Choosing N-representability conditions beyond P, Q and G: 6 electrons in 8 orbitals of the molecule C=CC(=O)CC

The molecule C₅H₈O (SMILES C=CC(=O)CC, with its heavy atoms numbered from the left). Bond lengths in Å: C1–C2 1.33; C1–H7 1.08. We keep 6 electrons in 8 localized RHF/6-31G* orbitals, and freeze the other 40. Filled in the mean field: 1 = σ(C1–H7), 2 = p(O), 3 = π(C1–C2). Empty: 4 = π*(C1–C2), 5 = σ*(C1–H7), 6 = outer hybrid(C1) − p(O), 7 = outer hybrid(C1) − p(O) + s(H7), 8 = outer π(C1–C2). Outer orbitals lie beyond the valence shells.

H = Σ h_pq E_pq + ½ Σ (pq|rs)(E_pq E_rs − δ_qr E_ps), where E_pq = a_p†a_q + b_p†b_q, and a and b annihilate up and down electrons. Our bounds are for this finite model, defined by these rounded integrals, with h_pq = h_qp, (pq|rs) = (qp|rs) = (rs|pq) and all others zero. Repulsion integrals under 15 were replaced by their mean field. All energies are in millihartree.
h11 = −2405, h22 = −1962, h33 = −1967, h44 = −1741, h55 = −1503, h66 = −771, h77 = −838, h88 = −1094, h12 = −2, h15 = −182, h16 = −128, h17 = 165, h23 = 2, h26 = −157, h27 = −97, h34 = −147, h38 = 199, h46 = −1, h47 = −2, h48 = 117, h57 = 86, h58 = −3, h67 = 232, h68 = −12, h78 = −11
(11|11) = 704, (11|22) = 154, (11|33) = 353, (11|44) = 409, (11|55) = 650, (11|66) = 278, (11|77) = 420, (11|88) = 390, (22|22) = 747, (22|33) = 212, (22|44) = 205, (22|55) = 158, (22|66) = 479, (22|77) = 298, (22|88) = 188, (33|33) = 445, (33|44) = 458, (33|55) = 352, (33|66) = 247, (33|77) = 289, (33|88) = 392, (44|44) = 503, (44|55) = 407, (44|66) = 255, (44|77) = 309, (44|88) = 421, (55|55) = 652, (55|66) = 269, (55|77) = 399, (55|88) = 390, (66|66) = 383, (66|77) = 307, (66|88) = 242, (77|77) = 336, (77|88) = 298, (88|88) = 403
(13|13) = 15, (14|14) = 27, (15|15) = 158, (16|16) = 34, (17|17) = 67, (26|26) = 98, (27|27) = 41, (34|34) = 131, (38|38) = 57, (45|45) = 20, (48|48) = 65, (56|56) = 16, (57|57) = 32, (67|67) = 148
(11|16) = 99, (11|17) = −134, (11|34) = 108, (11|38) = −63, (11|48) = −72, (11|57) = 24, (11|67) = −178, (22|15) = 21, (22|26) = 157, (22|27) = 97, (22|34) = −17, (22|56) = −15, (22|67) = 213, (33|15) = 69, (33|16) = 15, (33|17) = −15, (33|34) = −16, (33|38) = −74, (33|48) = −20, (33|67) = −58, (44|15) = 91, (44|16) = 27, (44|17) = −28, (44|38) = −96, (44|48) = −41, (44|67) = −76, (55|16) = 84, (55|17) = −114, (55|34) = 105, (55|38) = −70, (55|48) = −78, (55|57) = 28, (55|67) = −160, (66|15) = 22, (66|16) = 17, (66|17) = −27, (66|26) = 77, (66|27) = 49, (66|34) = 16, (66|38) = −20, (66|67) = 85, (77|16) = 40, (77|17) = −56, (77|26) = 33, (77|27) = 22, (77|34) = 45, (77|38) = −30, (77|48) = −26, (77|57) = 17, (77|67) = −38, (88|15) = 77, (88|16) = 23, (88|17) = −24, (88|34) = 53, (88|38) = −65, (88|48) = −49, (88|67) = −77
(13|14) = 19, (14|45) = 20, (14|58) = −16, (15|34) = 35, (15|38) = −39, (15|48) = −43, (15|56) = 29, (15|57) = −39, (16|17) = −47, (16|34) = 17, (16|48) = −18, (16|67) = −29, (17|34) = −17, (17|48) = 20, (17|67) = 36, (26|27) = 63, (26|67) = 52, (27|67) = 30, (34|48) = −66, (34|67) = −38, (38|48) = 27, (38|67) = 15, (48|67) = 19, (56|57) = −20

How cheaply can we bound the energy E of the lowest singlet to within 0.2? The variational 2-RDM (two-electron reduced density matrix) lower bound, or bootstrap, is a semidefinite program. Its unknowns are the one- and two-body moments (expectation values), and it minimizes ⟨H⟩ under conditions that the true state meets. The moments that it finds, the minimizer, need not be those of any state. They can be taken real, and averaged over spin rotations. We start with the sum rules ⟨N⟩ = 6, ⟨E_pq N⟩ = 6⟨E_pq⟩ and ⟨S²⟩ = 0, and with ⟨O†O⟩ ≥ 0 for every O that removes two electrons (the P condition), adds two (Q) or moves one (G). At each step we try further conditions, going on to larger ones, up to a limit, if none gains much. We shortlist them by their results, and from that list keep the cheapest that meets the target, or else the cheapest that gains at least three quarters as much as the best.

For orbital 1, say, α1 = a1†a1, β1 = b1†b1, α1′ = 1 − α1, n1 = E11, m1 = 2 − n1, S1 is its spin, and z1, s1 and d1 project on zero, single and double occupation. A configuration lists the number of electrons in each orbital. The upper bound comes from a truncated configuration-interaction (CI) trial state, here multireference CISD (up to two electrons moved from 22200000, 22020000 or 02202000), at −7982.746. Its main configurations, with their weights rounded down, are 22200000 95.2%, 22020000 3.1%, 02202000 0.66%, 20200200 0.14%, 12111000 0.12%, 12101001 0.12%. We build several such states with the help of full CI, which is affordable here, and pick one with a small error. Full CI also guides the search, by showing how much is left to gain. Numbers are computed in floating point unless they are called proved. Proved bounds are rounded outwards. Unproved energies and gains can be off by 1 in their last digit, as we round them so that they add up. Working uses the printed numbers, an expectation value given without working uses the unrounded moments, and a 0 may be a small number rounded.

Step 1. P, Q and G give −7984.491, which leaves a gap of 1.745. We show a few of the moments, rounded, in units of 10⁻⁴. We mostly pick ones that differ a lot from the trial state's, or that a test below depends on.
moment | meaning | trial state | minimizer
z1 | σ(C1–H7) empty | 87 | 98
m1m3 | holes in σ(C1–H7) times holes in π(C1–C2) | 46 | 180
m1n4 | holes in σ(C1–H7) times electrons in π*(C1–C2) | 40 | 156
m3n4 | holes in π(C1–C2) times electrons in π*(C1–C2) | 1312 | 1354
m3n8 | holes in π(C1–C2) times electrons in outer π(C1–C2) | 45 | 52
S1·S3 | spin correlation of σ(C1–H7) and π(C1–C2) | 0 | 11
E61E43 | electrons from σ(C1–H7) to orbital 6 and from π(C1–C2) to π*(C1–C2) | −306 | −540
Against the trial state, the minimizer changes the terms of H that move no electrons by +2.31. Among the others, it saves most on moving two electrons from σ(C1–H7) and π(C1–C2) to π*(C1–C2) and orbital 6 (−0.80), then a pair from σ(C1–H7) to π*(C1–C2) (−0.79), then a pair from p(O) to orbital 6 (−0.58).
With K = n4 + n5 + n6 + n7 + n8 electrons excited, ⟨K(K − 1)⟩/⟨K⟩ would be 1 for double excitations alone. It is 1.04 in the trial state and 1.55 in the minimizer, whose excitations come in larger bunches.

To find the numbered tests, we scan thousands of simple inequalities at the minimizer, and pick a few that it breaks, favouring short ones with a large estimated gain.

(1) An odd number of electrons in π*(C1–C2) and outer π(C1–C2) leaves a net spin. With Y = 2 m3 − n4 − n8 − 1 and T = S4 + S8, Y + 2Tz is odd, so its square is at least 1, and averaging over rotations gives 3Y² + 4T² ≥ 3.
⟨Y²⟩ = ⟨1 + 3 n4 + 3 n8 + 8 z3 + 2 d4 + 2 d8 − 4 m3n4 − 4 m3n8 + 2 n4n8⟩ = 10000 + 3(684) + 3(34) + 8(338) + 2(336) + 2(9) − 4(1354) − 4(52) + 2(4) = 9932
⟨T²⟩ = ⟨¾ s4 + ¾ s8 + 2 S4·S8⟩ = ¾(13) + ¾(16) + 2(−1) = 19.75
⟨3Y² + 4T² − 3⟩ = 3(9932) + 4(19.75) − 30000 = −125, which is impossible. The trial state gives 48.

(2) W = S1·S5 − S1·S3 vanishes unless σ(C1–H7) has an unpaired electron. If only orbital 5 has one too, W ≥ −¾, and if only 3 has, W ≥ −¼. If both have, W is 0 in the quartet and ±½√3 in the doublets. So, rounding down, W ≥ −⅞ s1.
⟨⅞ s1 + S1·S5 − S1·S3⟩ = ⅞(20) + (−16) − 11 = −9.5, which is impossible. The trial state gives 8.4. Mixing in 9.5/17.9 ≈ 53% of the trial state would repair it, so alone it can close at most that much of the gap.

Erdahl's T1 condition is ⟨O†O + OO†⟩ ≥ 0 for any sum O of products of three annihilators. The three-body terms cancel. T2 is like T1, but for products of a creator followed by two annihilators. Braces limit O to some orbitals. Three sets in braces give the orbitals for each of O's three factors. Doublet or quartet limits O to that spin. We can ask that a few orbitals have a positive reduced density matrix, with only the electron numbers and spins that the other orbitals can complete. Its higher moments are new unknowns, shared with any other condition on those orbitals.
A condition's cost is its number of Lagrange multipliers: one for an equation or inequality, and r(r + 1)/2 for each spin block with r rows, which makes 6304 for P, Q and G. Its least eigenvalue is that of its matrix at the current minimizer, in the moments' units, with a row for each distinct product of operators. Its gain is the rise in the bound when we add it and solve again. A density matrix has a row for each allowed state. Higher moments are chosen to make the least eigenvalue as large as possible, even where kept conditions share them.
To search for good orbitals for a type of condition, we estimate the gains of many choices, solve with up to three of the most promising, and list the best. Other candidates may just take the orbitals of a numbered test. In all we solve with 13 conditions, and list 9.
condition | cost | least eigenvalue | gain
(2) alone | 1 | – | 0.016
density matrix of {3,4,8} | 105 | −0.37 | 0.067
density matrix of {1,3,5} | 105 | −1.8 | 0.174
(1) for every choice of orbitals | 168 | – | 0.056
(2) for every choice of orbitals | 336 | – | 0.026
T1 on {1,3,4,5,8} | 875 | −18 | 0.358
quartet T2 on {1,3,4,5,8}†{1,4,5,6}{3,4,5,6} | 1275 | −23 | 0.429
T2 on {1,3,4,8}†{1,5}{1,5,6,7} | 1386 | −28 | 0.233
T1 on {1,2}{3,4,5,6,7}{3,4,5,6,7} | 1485 | −13 | 0.324
We keep T1 on {1,3,4,5,8}, and the gap falls to 1.387.

Step 2.
moment | meaning | trial state | minimizer
m1m3 | holes in σ(C1–H7) times holes in π(C1–C2) | 46 | 142
m3n6 | holes in π(C1–C2) times electrons in orbital 6 | 6 | 86
S1·S2 | spin correlation of σ(C1–H7) and p(O) | 0 | 3
E76m3 | an electron from orbital 6 to orbital 7, times holes in π(C1–C2) | −3 | 11
E61E43 | electrons from σ(C1–H7) to orbital 6 and from π(C1–C2) to π*(C1–C2) | −306 | −530
⟨K(K − 1)⟩/⟨K⟩ is 1.47, against 1.04 in the trial state.

(3) This tests the amplitude for moving an electron from orbital 6 to orbital 7 with the T1 operators u = a2b3a6, v = a2b3a7 and w = b2a3a6, writing (u,v) for ⟨u†v + vu†⟩.
(u,u) = ⟨α2β3α6 + α2′β3′α6′⟩ = ⟨½ n6 + ¼ m2m3 − ¼ m2n6 − ¼ m3n6 − ⅓ S2·S3 + ⅓ S2·S6 − ⅓ S3·S6⟩ = ½(60) + ¼(51) − ¼(91) − ¼(86) − ⅓(1) + ⅓(0) − ⅓(0) ≈ −1.8, which is already impossible
(v,v) = ⟨α2β3α7 + α2′β3′α7′⟩ = ⟨½ n7 + ¼ m2m3 − ¼ m2n7 − ¼ m3n7 − ⅓ S2·S3 + ⅓ S2·S7 − ⅓ S3·S7⟩ = ½(44) + ¼(51) − ¼(31) − ¼(59) − ⅓(1) + ⅓(0) − ⅓(−2) ≈ 12.6
(w,w) = ⟨β2α3α6 + β2′α3′α6′⟩ = ⟨½ n6 + ¼ m2m3 − ¼ m2n6 − ¼ m3n6 − ⅓ S2·S3 − ⅓ S2·S6 + ⅓ S3·S6⟩ = ½(60) + ¼(51) − ¼(91) − ¼(86) − ⅓(1) − ⅓(0) + ⅓(0) ≈ −1.8, which is already impossible
(u,v) = ⟨a7†a6 − a7†a6α2′ − a7†a6β3′⟩ = ⟨½ E76 − ⅙ E76m2 − ⅓ E76m3 − ⅙ E72E26 + ⅙ E73E36⟩ = ½(6) − ⅙(52) − ⅓(11) − ⅙(26) + ⅙(4) = −13
(u,w) = ⟨−a2†b3†b2a3⟩ = ⟨⅔ S2·S3⟩ = ⅔(1) ≈ 0.7
(v,w) = 0
For O = 10u + 6v + w, (O,O) = 100(−1.8) + 36(12.6) + (−1.8) + 120(−13) + 20(0.7) + 12(0) ≈ −1274, which is impossible. The trial state gives 29.3.

(4) The spin of σ(C1–H7) can couple to p(O) only while that holds one electron, and S1·S2 is −¾ in a singlet and ¼ in a triplet. So S1·S2 ≤ ¼ s2.
⟨¼ s2 − S1·S2⟩ = ¼(2) − 3 = −2.5, which is impossible. The trial state gives 0.

We solve with 14 conditions, and list 10.
condition | cost | least eigenvalue | gain
(4) alone | 1 | – | 0.006
T1 on {2}{3}{6,7} | 13 | −10 | 0.072
density matrix of {1,2} | 15 | −1.4 | 0.006
T1 on {2,3,6,7} | 220 | −10 | 0.072
density matrices of {1,3,5}, {1,5,6} and {5,6,7} | 315 | −0.48 | 0.192
T2 on {1,4}†{1,2}{5,6,7} | 378 | −9.1 | 0.168
quartet T2 on {1,4}†{1,4,5,6,7}{2,4,5,6,7} | 465 | −9.1 | 0.169
T1 on {2,3,5,6,7} | 875 | −11 | 0.089
density matrix of {1,5,6,7} | 902 | −0.26 | 0.336
quartet T2 on {1,3,4,5,8}†{1,4,5,6}{3,4,5,6} | 1275 | −13 | 0.196
We keep the density matrix of {1,5,6,7}, and the gap falls to 1.051.

Step 3.
moment | meaning | trial state | minimizer
m1m3 | holes in σ(C1–H7) times holes in π(C1–C2) | 46 | 138
m3n6 | holes in π(C1–C2) times electrons in orbital 6 | 6 | 87
n4n6 | electrons in π*(C1–C2) times electrons in orbital 6 | 6 | 65
E46E74 | electrons from orbital 6 to π*(C1–C2) and from π*(C1–C2) to orbital 7 | 1 | −8
E61E43 | electrons from σ(C1–H7) to orbital 6 and from π(C1–C2) to π*(C1–C2) | −306 | −427
⟨K(K − 1)⟩/⟨K⟩ is 1.44, against 1.04 in the trial state.

(5) This tests the amplitude for moving an electron from orbital 6 to orbital 7 with the T2 operators u = E46a2 and v = E47a2.
(u,u) = ⟨n6 + ½ m2n4 − ½ m2n6 − ½ n4n6 − 2 S4·S6⟩ = 59 + ½(48) − ½(88) − ½(65) − 2(0) = 6.5
(v,v) = ⟨n7 + ½ m2n4 − ½ m2n7 − ½ n4n7 − 2 S4·S7⟩ = 43 + ½(48) − ½(32) − ½(52) − 2(1) = 23
(u,v) = ⟨E76 − ½ E76m2 + E46E74⟩ = 7 − ½(52) + (−8) = −27
For O = 3u + 2v, (O,O) = 9(6.5) + 4(23) + 12(−27) = −173.5, which is impossible. The trial state gives 2.6.

(6) This tests the amplitude for moving an electron from orbital 6 to orbital 7 with the T1 operators u = b2a3a6, v = a2a3b6, w = a2a3b7 and x = b2a3a7.
(u,u) = ⟨β2α3α6 + β2′α3′α6′⟩ = ⟨½ n6 + ¼ m2m3 − ¼ m2n6 − ¼ m3n6 − ⅓ S2·S3 − ⅓ S2·S6 + ⅓ S3·S6⟩ = 2
(v,v) = ⟨α2α3β6 + α2′α3′β6′⟩ = ⟨½ n6 + ¼ m2m3 − ¼ m2n6 − ¼ m3n6 + ⅓ S2·S3 − ⅓ S2·S6 − ⅓ S3·S6⟩ = 2
(w,w) = ⟨α2α3β7 + α2′α3′β7′⟩ = ⟨½ n7 + ¼ m2m3 − ¼ m2n7 − ¼ m3n7 + ⅓ S2·S3 − ⅓ S2·S7 − ⅓ S3·S7⟩ = 15
(x,x) = ⟨β2α3α7 + β2′α3′α7′⟩ = ⟨½ n7 + ¼ m2m3 − ¼ m2n7 − ¼ m3n7 − ⅓ S2·S3 − ⅓ S2·S7 + ⅓ S3·S7⟩ = 14
(u,v) = ⟨−a2†b6†b2a6⟩ = ⟨⅔ S2·S6⟩ = 0
(u,w) = ⟨−a2†b7†b2a6⟩ = ⟨⅙ E76m2 − ⅓ E72E26⟩ = 0
(u,x) = ⟨a7†a6 − a7†a6β2′ − a7†a6α3′⟩ = ⟨½ E76 − ⅓ E76m2 − ⅙ E76m3 + ⅙ E72E26 − ⅙ E73E36⟩ = −15
(v,w) = ⟨b7†b6 − b7†b6α2′ − b7†b6α3′⟩ = ⟨½ E76 − ⅓ E76m2 − ⅓ E76m3 + ⅙ E72E26 + ⅙ E73E36⟩ = −15
(v,x) = ⟨−a7†b2†b6a2⟩ = ⟨⅙ E76m2 − ⅓ E72E26⟩ = 0
(w,x) = ⟨−a2†b7†b2a7⟩ = ⟨⅔ S2·S7⟩ = 0
For O = 5u + 4v + 3w + 3x, (O,O) = 25(2) + 16(2) + 9(15) + 9(14) + 40(0) + 30(0) + 30(−15) + 24(−15) + 24(0) + 18(0) = −467, which is impossible. The trial state gives 7.3.

We solve with 18 conditions, and list 12.
condition | cost | least eigenvalue | gain
(5) with any coefficients | 3 | −14 | 0.040
T2 on {4}†{2}{6,7} | 13 | −7.5 | 0.049
T2 on {4}†{2}{5,6,7} | 27 | −7.7 | 0.051
density matrix of {3,4,8} | 105 | −0.04 | 0.020
T1 on {2,3,6,7} | 220 | −8.2 | 0.056
density matrices of {1,3,4}, {3,4,6} and {3,4,8} | 315 | −0.74 | 0.100
T1 on {2}{1,3,4}{1,3,4,6,7,8} | 456 | −8.5 | 0.077
T1 on {2,3,5,6,7} | 875 | −8.2 | 0.058
density matrix of {1,3,4,5} | 902 | −0.35 | 0.207
density matrices of {1,3,4,5} and {2,4,6,7} | 1804 | −0.35 | 0.284
T1 on {2,3,4,6,7,8} | 2695 | −14 | 0.082
quartet T2 on {3,4,8}†{1,3,4,5,6,7}{2,3,4,5,6,7,8} | 3321 | −16 | 0.279
We keep the density matrices of {1,3,4,5} and {2,4,6,7}, and the gap falls to 0.767.

Step 4. The unit is now 10⁻⁵.
moment | meaning | trial state | minimizer
m1m2 | holes in σ(C1–H7) times holes in p(O) | 8 | 379
m2n8 | holes in p(O) times electrons in outer π(C1–C2) | 0 | 335
m3n8 | holes in π(C1–C2) times electrons in outer π(C1–C2) | 449 | 495
n6n8 | electrons in orbital 6 times electrons in outer π(C1–C2) | 1 | 350
E61E43 | electrons from σ(C1–H7) to orbital 6 and from π(C1–C2) to π*(C1–C2) | −3060 | −4115
Against the trial state, the minimizer changes the terms of H that move no electrons by +1.71. Among the others, it saves most on moving two electrons from σ(C1–H7) and π(C1–C2) to π*(C1–C2) and orbital 6 (−0.36), then a pair from π(C1–C2) to π*(C1–C2) (−0.28), then a pair from π(C1–C2) to outer π(C1–C2) (−0.28).
⟨K(K − 1)⟩/⟨K⟩ is 1.21, against 1.04 in the trial state.

(7) An odd number of electrons in p(O), π(C1–C2) and outer π(C1–C2) leaves a net spin. With Y = m2 + m3 − n8 − 1 and T = S2 + S3 + S8, Y + 2Tz is odd, so 3Y² + 4T² ≥ 3.
⟨Y²⟩ = ⟨1 − m2 − m3 + 3 n8 + 2 z2 + 2 z3 + 2 d8 + 2 m2m3 − 2 m2n8 − 2 m3n8⟩ = 100000 − 609 − 7082 + 3(325) + 2(296) + 2(3368) + 2(76) + 2(295) − 2(335) − 2(495) = 99694
⟨T²⟩ = ⟨¾ s2 + ¾ s3 + ¾ s8 + 2 S2·S3 + 2 S2·S8 + 2 S3·S8⟩ = ¾(17) + ¾(346) + ¾(173) + 2(−22) + 2(18) + 2(−116) = 162
⟨3Y² + 4T² − 3⟩ = 3(99694) + 4(162) − 300000 = −270, which is impossible. The trial state gives 221. So alone it can close at most 270/491 ≈ 55% of the gap.

T2′ extends T2 by letting each of its two squares add its own single annihilators, on any of the same orbitals, to O.
We solve with 19 conditions, and list 12. From a long list like this one we also drop some at random, but never the best of all.
condition | cost | least eigenvalue | gain
(7) alone | 1 | – | 0.003
density matrix of {2,3,8} | 105 | −1.7 | 0.005
quartet T2 on {1,5}†{1,4,5,8}{3,4,5,8} | 210 | −21 | 0.043
density matrices of {2,3,8}, {2,4,8}, {2,6,8} and {3,4,8} | 420 | −2.6 | 0.029
T1 on {2,8}{1,6,7}{2,3,4} | 681 | −21 | 0.022
T1 on {2,8}{1,2,3,4}{3,4,6,7} | 1631 | −25 | 0.027
T2′ on {1,2,6,7} | 2928 | −25 | 0.029
quartet T2 on {1,4,5,8}†{1,3,4,5,6,8}{2,3,4,5,6,8} | 3570 | −51 | 0.077
T2 on {3,4,5,6,8}†{4,8}{1,3,4,6,8} | 3870 | −28 | 0.027
T1 on {1,3,4,5,6,7,8} | 6958 | −69 | 0.167
quartet T2 on {1,4,5,6,7,8}†{1,3,4,5,6,7,8}{2,3,4,5,6,7,8} | 14196 | −62 | 0.202
all of T1 | 15792 | −84 | 0.214
We keep T1 on {1,3,4,5,6,7,8}, and the gap falls to 0.600.

Step 5.
moment | meaning | trial state | minimizer
m1m2 | holes in σ(C1–H7) times holes in p(O) | 8 | 271
m2n8 | holes in p(O) times electrons in outer π(C1–C2) | 0 | 274
n5n6 | electrons in σ*(C1–H7) times electrons in orbital 6 | 7 | 179
E56E75 | electrons from orbital 6 to σ*(C1–H7) and from σ*(C1–H7) to orbital 7 | −4 | −49
E61E43 | electrons from σ(C1–H7) to orbital 6 and from π(C1–C2) to π*(C1–C2) | −3060 | −4092

(8) This tests the amplitude for moving an electron from orbital 6 to orbital 7 with the T2 operators u = E56a2 and v = E57a2.
(u,u) = ⟨n6 + ½ m2n5 − ½ m2n6 − ½ n5n6 − 2 S5·S6⟩ = 572 + ½(183) − ½(866) − ½(179) − 2(2) = 137
(v,v) = ⟨n7 + ½ m2n5 − ½ m2n7 − ½ n5n7 − 2 S5·S7⟩ = 411 + ½(183) − ½(317) − ½(67) − 2(−9) = 328.5
(u,v) = ⟨E76 − ½ E76m2 + E56E75⟩ = 74 − ½(520) + (−49) = −235
For O = 3u + 2v, (O,O) = 9(137) + 4(328.5) + 12(−235) = −273, which is impossible. The trial state gives 52.

condition | cost | least eigenvalue | gain
(8) with any coefficients | 3 | −22 | 0.006
T2 on {2,5,6,7} | 2380 | −17 | 0.023
all of T1 | 15792 | −47 | 0.047
T2 on {1,3,4,5,7,8}†{3,4,8}{1,3,4,5,6,7,8} | 23796 | −57 | 0.200
quartet T2 | 25200 | −48 | 0.216
We keep T2 on {1,3,4,5,7,8}†{3,4,8}{1,3,4,5,6,7,8}, and the gap falls to 0.400.

Step 6. The unit is now 10⁻⁴.
moment | meaning | trial state | minimizer
m1m2 | holes in σ(C1–H7) times holes in p(O) | 1 | 31
m2n5 | holes in p(O) times electrons in σ*(C1–H7) | 1 | 22
m3n8 | holes in π(C1–C2) times electrons in outer π(C1–C2) | 45 | 47
n6n8 | electrons in orbital 6 times electrons in outer π(C1–C2) | 0 | 7
E61E43 | electrons from σ(C1–H7) to orbital 6 and from π(C1–C2) to π*(C1–C2) | −306 | −406

(9) This tests the amplitude for moving an electron from orbital 6 to orbital 7 with the T2 operators u = E63a8, v = E68a3, w = E73a8 and x = E78a3.
(u,u) = ⟨n8 + ½ m3n6 − ½ m3n8 − ½ n6n8 − 2 S3·S6⟩ = 8
(v,v) = ⟨n8 + ½ m3n6 − ½ m3n8 − ½ n6n8 − 2 S6·S8⟩ = 8
(w,w) = ⟨n8 + ½ m3n7 − ½ m3n8 − ½ n7n8 − 2 S3·S7⟩ = 10
(x,x) = ⟨n8 + ½ m3n7 − ½ m3n8 − ½ n7n8 − 2 S7·S8⟩ = 10
(u,v) = ⟨−½ n8 − ¼ m3n6 + ¼ m3n8 + ¼ n6n8 + S3·S6 − S3·S8 + S6·S8⟩ = 8
(u,w) = ⟨−½ E76n8 + E73E36⟩ = −3
(u,x) = ⟨−½ E73E36 − ½ E86E78⟩ = 1
(v,w) = ⟨−½ E73E36 − ½ E86E78⟩ = 1
(v,x) = ⟨½ E76m3 + E86E78⟩ = −3
(w,x) = ⟨−½ n8 − ¼ m3n7 + ¼ m3n8 + ¼ n7n8 + S3·S7 − S3·S8 + S7·S8⟩ = 7
For O = u − v + w − x, (O,O) = 8 + 8 + 10 + 10 − 2(8) + 2(−3) − 2(1) − 2(1) + 2(−3) − 2(7) = −10, which is impossible. The trial state gives 10.7. So alone it can close at most 10/20.7 ≈ 48% of the gap.

We solve with 9 conditions, and list 7.
condition | cost | least eigenvalue | gain
(9) alone | 1 | – | 0.003
T1 on {2}{3,4}{1,2,4,5,6,7,8} | 391 | −1.7 | 0.019
density matrices of {1,2,3}, {1,2,5}, {1,2,6} and {1,2,7} | 420 | −0.07 | 0.042
density matrix of {2,5,6,7} | 902 | −0.09 | 0.027
all of T1 | 15792 | −2.2 | 0.029
quartet T2 | 25200 | −1.9 | 0.057
T2 on {1,3,4,5,6,7,8}†{1,3,4,5,6}{3,4,5,7,8} | 50239 | −1.9 | 0.125
We keep T2 on {1,3,4,5,6,7,8}†{1,3,4,5,6}{3,4,5,7,8}, and the gap falls to 0.275.

Step 7. The unit is now 10⁻⁵.
moment | meaning | trial state | minimizer
m1m2 | holes in σ(C1–H7) times holes in p(O) | 8 | 98
m1n6 | holes in σ(C1–H7) times electrons in orbital 6 | 239 | 300
m2n5 | holes in p(O) times electrons in σ*(C1–H7) | 9 | 57
E62² | a pair from p(O) to orbital 6 | −7695 | −7843
E61E43 | electrons from σ(C1–H7) to orbital 6 and from π(C1–C2) to π*(C1–C2) | −3060 | −3425
Against the trial state, the minimizer changes the terms of H that move no electrons by +0.776. Among the others, it saves most on moving a pair from p(O) to orbital 6 (−0.145), then two electrons from σ(C1–H7) and π(C1–C2) to π*(C1–C2) and orbital 6 (−0.124), then two electrons from σ(C1–H7) and π(C1–C2) to σ*(C1–H7) and outer π(C1–C2) (−0.123).

We solve with 4 conditions, and list 3.
condition | cost | least eigenvalue | gain
density matrix of {1,2,6,7} | 902 | −0.19 | 0.016
quartet T2 | 25200 | −25 | 0.018
T2 on {1,2,3,5,6,7}†{1,2,3,4,5,6,7}{1,2,3,4,5,6,7} | 51366 | −24 | 0.019
We keep the density matrix of {1,2,6,7}, and the gap falls to 0.259.

We stop here, as the program now has too many unknowns.

These seven additions cost 85476, and fall short of the target. Leaving out each addition in turn would lose 0.000, 0.009, 0.000, 0.051, 0.001, 0.090 and 0.016. For comparison, P, Q and G would leave 0.722 with all of T1 at a cost of 15792, or 0.120 with all of T2′ at a cost of 164856.

For the conditions that we kept, the Lagrange multipliers write H as a constant plus terms with nonnegative expectation values (a sum-of-squares certificate, too long to print). Rounding them and the trial state, checking in exact arithmetic and rounding the result outwards proves −7983.006 ≤ E ≤ −7982.746.
Evaluating the certificate in the trial state shows where the remaining gap is, rounded so as to add up: 0.020 in P, 0.007 in Q, 0.093 in G, 0.011 in the density matrix of {1,5,6,7}, 0.001 in the density matrices of {1,3,4,5} and {2,4,6,7}, 0.017 in T1 on {1,3,4,5,6,7,8}, 0.010 in T2 on {1,3,4,5,7,8}†{3,4,8}{1,3,4,5,6,7,8}, 0.080 in T2 on {1,3,4,5,6,7,8}†{1,3,4,5,6}{3,4,5,7,8} and 0.020 in the density matrix of {1,2,6,7}. The other condition has under 0.001. Full CI gives −7982.845, so 0.099 of the gap is the trial state's own error.